Weighted clusters for the spin-1/2 ring-exchange model on the square-hexagon-dodecagon lattice, J = (1, 1, 1), K = 0.5

Spins 1/2 sit on the infinite square-hexagon-dodecagon lattice (4.6.12). Its 2D cell has twelve sites (A1 to A12), and A10(−1,1) is A10 shifted by (−1,1) cells. Each cell's 18 bonds form three symmetry classes:
class 1, J₁ = 1: A1–A4, A2–A3, A5–A6, A7–A9, A8–A11, A10–A12 (making dimers)
class 2, J₂ = 1: A1–A2, A3–A4, A5–A11, A6–A8, A7–A10, A9–A12 (making dimers)
class 3, J₃ = 1: A1–A5, A2–A10(−1,1), A3–A8(0,1), A4–A9, A6–A7, A11–A12(−1,0) (making dimers)
H = Σ J Sᵢ·Sⱼ + K Σ R counts each bond once, with K = 0.5 and ħ = 1. Each cell has a term R on the rings A1–A2–A3–A4, A5–A6–A8–A11 and A7–A9–A12–A10. It is the cyclic permutation of the four spins plus its inverse. Bound the ground-state energy per site, e.

Bounds are rounded outwards (lower ones down, upper ones up). Unless stated otherwise, gaps and percentages come from the printed numbers.

Let c₁, c₂, c₃ be the means of ⟨S·S⟩ over each class and r that of ⟨R⟩ over the rings. Then e = 0.5 c₁ + 0.5 c₂ + 0.5 c₃ + 0.125 r. One bond has S·S = −3/4, 1/4 at total spin 0, 1, with levels −0.75, 0.25. R lies between −2 and 2. Term by term, e ≥ −(3/2) × 0.75 − (1/4) × 1 = −1.3750.

Any state bounds e from above. These repeat a unit along the given cell vectors, perhaps with commuting or disjoint gates on top, so that interval arithmetic can evaluate them on the infinite lattice.
optimized unit | repeated by | e ≤
twelve unentangled spins | (1,0) (0,1) | −0.375 + 10⁻⁶
two 12-site clusters | (1,0) (1,−2) | −0.5594
two 12-site clusters joined by six 4-site gates | (1,0) (1,−2) | −0.5724

For Anderson's cluster bound, spread one cell's total couplings, 6 for c₁, 6 for c₂, 6 for c₃ and 1.5 for r, over the matching terms in a cluster, to make an operator W. Averaged over its symmetry copies, ⟨W⟩ = 12e in the ground state, so e ≥ λ/12 for its lowest eigenvalue λ. The weights can be tuned, and other terms added with weights that cancel over equivalent places, since neither changes that average. These are six of 48 clusters tried with tuned weights, each the best trade-off of bound and simplicity in its size range, except IV, picked as a weaker contrast:
I, A1 with its three neighbours and three further sites: A1, A4, A5, A2, A3, A9, A10(−1,1)
II, A1 with its three neighbours and five further sites: A1, A4, A5, A2, A3, A9, A6, A10(−1,1), A8(0,1)
III, A1 with its three neighbours and seven further sites: A1, A4, A5, A2, A3, A9, A6, A10(−1,1), A11, A8, A8(0,1)
IV, a square with its four neighbours and four further sites: A1, A2, A3, A4, A5, A9, A8(0,1), A10(−1,1), A6, A7, A11(0,1), A12(−1,1)
V, A1 with its three neighbours and nine further sites: A1, A4, A5, A2, A3, A9, A6, A10(−1,1), A11, A7, A8, A8(0,1), A12(−1,0)
VI, a square with its four neighbours and eight further sites: A1, A2, A3, A4, A5, A9, A8(0,1), A10(−1,1), A6, A7, A11(0,1), A12(−1,1), A11, A12, A6(0,1), A7(−1,1)

The table has certified lower bounds on e, with the number of free weights in brackets. The gap is from a row's best bound to the best trial state's energy, relative to 0.6037, that state's depth below the infinite-temperature energy 0.03125.
cluster | sites | bonds by class | equal weights | tuned weights | added pair terms | added four-site terms | gap | seconds
I | 7 | 2+2+3 | −0.6713 | −0.6597 (4) | −0.6514 (11) | −0.6514 (53) | 13% | 0.1
II | 9 | 3+2+4 | −0.7077 | −0.6489 (6) | −0.6412 (22) | −0.6390 (169) | 11% | 9
III | 11 | 4+4+4 | −0.6768 | −0.6352 (10) | −0.6216 (35) | not run | 8.1% | 0.9
IV | 12 | 6+2+6 | −0.7078 | −0.6468 (2) | −0.6377 (5) | −0.6333 (20) | 10% | 1
V | 13 | 5+4+6 | −0.6680 | −0.6290 (13) | −0.6181 (56) | not run | 7.6% | 12
VI | 16 | 6+6+6 | −0.7679 | −0.6427 (3) | −0.6290 (11) | not run | 9.4% | 23
On V, tuned weights close 41% of the gap from −0.6680 and added pair terms 11%. The 11 sites of III beat the 12 of IV by 0.0117.

Number the sites of V from 1 to 13. Each row's terms share its weight evenly.
for | terms | equal weight | mean in a ground state of that W | tuned weight
c₁ | 1–2 | 1.2 | −0.369 | 2.17
c₁ | 3–7 | 1.2 | −0.284 | 1.52
c₁ | 4–5 | 1.2 | −0.147 | 1.52
c₁ | 6–10 | 1.2 | −0.671 | 0.17
c₁ | 9–11 | 1.2 | −0.198 | 0.62
c₂ | 1–4 | 1.5 | −0.244 | 2.16
c₂ | 2–5 | 1.5 | −0.281 | 1.63
c₂ | 3–9 | 1.5 | −0.165 | 1.51
c₂ | 7–11 | 1.5 | −0.379 | 0.7
c₃ | 1–3 | 1 | −0.222 | 3.06
c₃ | 2–6 | 1 | −0.183 | 0.69
c₃ | 4–8 | 1 | −0.531 | 0.54
c₃ | 5–12 | 1 | −0.490 | 0.76
c₃ | 7–10 | 1 | −0.157 | 0.55
c₃ | 9–13 | 1 | −0.496 | 0.4
r | 1–4–5–2 | 0.75 | −1.453 | 0.92
r | 3–7–11–9 | 0.75 | −1.656 | 0.58
Equal weights let c₁ be −0.671 on 6–10 but −0.147 on the equivalent 4–5. Tuning gives these two terms the weights 0.17 and 1.5, and both means become −0.260 in a mixture of the tuned W's lowest states. For total Sᶻ = 1/2, 3/2, 5/2, 7/2, 9/2, W's lowest levels are −7.5470, −7.4529, −7.0607, −6.5429, −5.9587, and no other sector goes below the least of them. With these rounded weights, interval Cholesky factorization proves W ≥ −7.5470, so e ≥ −0.6290.

That optimum still tells apart operators that the lattice makes equivalent. Added terms equalize the sets (a), (b) and (c) in turn, each the best of up to four tried, using eleven of the 43 further free weights.
set | added terms | mean just before its turn | weight
(a) | S·S on 1–10 | −0.037 | 0.3
(a) | S·S on 2–7 | −0.064 | −0.02
(a) | S·S on 3–6 | −0.070 | −0.12
(a) | S·S on 8–12 | −0.220 | −0.16
(b) | S·S on 1–11 | −0.169 | 0.27
(b) | S·S on 1–12 | −0.174 | 0.18
(b) | S·S on 2–8 | −0.249 | −0.52
(b) | S·S on 3–5 | −0.164 | 0.32
(b) | S·S on 4–6 | −0.242 | −0.18
(b) | S·S on 7–13 | −0.232 | −0.1
(b) | S·S on 9–10 | −0.226 | 0.03
(c) | S·S on 3–12 | 0.143 | −0.31
(c) | S·S on 6–8 | 0.160 | 0.02
(c) | S·S on 10–13 | 0.210 | 0.29
The 17 earlier weights are now 1.9, 1.61, 1.62, 0.03, 0.84, 2.19, 1.28, 1.73, 0.8, 3.23, 0.2, 0.63, 0.8, 0.55, 0.59, 0.81, 0.69. With this rounding, W ≥ −7.4682, so e ≥ −0.6224, a gain of 0.0066. With unrounded weights, the three steps bring 20%, 65% and 15% of the gain. The table's −0.6181 comes from a separate certificate, with all 56 free weights tuned to seven decimals.

The best lower bound is the table's entry for V with added pair terms, whose certificate isn't printed. So −0.6181 ≤ e ≤ −0.5724, which is 0.1974 to 0.2431 below the unentangled state's −0.375. Diagonalizing 12 sites with periods (1,0) (0,1) gives an uncertified −0.6249, which the lower bound rules out for the infinite lattice.
uncertified mean | optimum of cluster V | best trial state | difference × coefficient in e
c₁ | −0.2608 | −0.2699 | −0.0046
c₂ | −0.2602 | −0.2635 | −0.0017
c₃ | −0.3815 | −0.3445 | 0.0185
r | −1.3344 | −1.0680 | 0.0333
The last column adds up to 0.0455, which differs from cluster V's gap of 0.0457 owing to rounding.

Retuning cluster V, without added terms, at other values of K gives these bounds, beside its uncertified means:
K | e ≥ | c₁ | c₂ | c₃ | r
−0.1 | −0.6082 | −0.44 | −0.44 | −0.27 | 1.31
0.1 | −0.5653 | −0.36 | −0.36 | −0.43 | 0.31
0.3 | −0.5761 | −0.29 | −0.30 | −0.46 | −0.70
0.7 | −0.7055 | −0.25 | −0.25 | −0.30 | −1.73
0.9 | −0.7964 | −0.25 | −0.25 | −0.26 | −1.85
1.3 | −0.9856 | −0.25 | −0.25 | −0.22 | −1.92
Used as a trial state at another K, the original ground state has energy e + (0.25 r)(K − 0.5), which can't be below that row's bound. Since e ≤ −0.5724, K = 0.1 gives r ≤ (−0.5653 + 0.5724)/(−0.1) ≤ −0.071.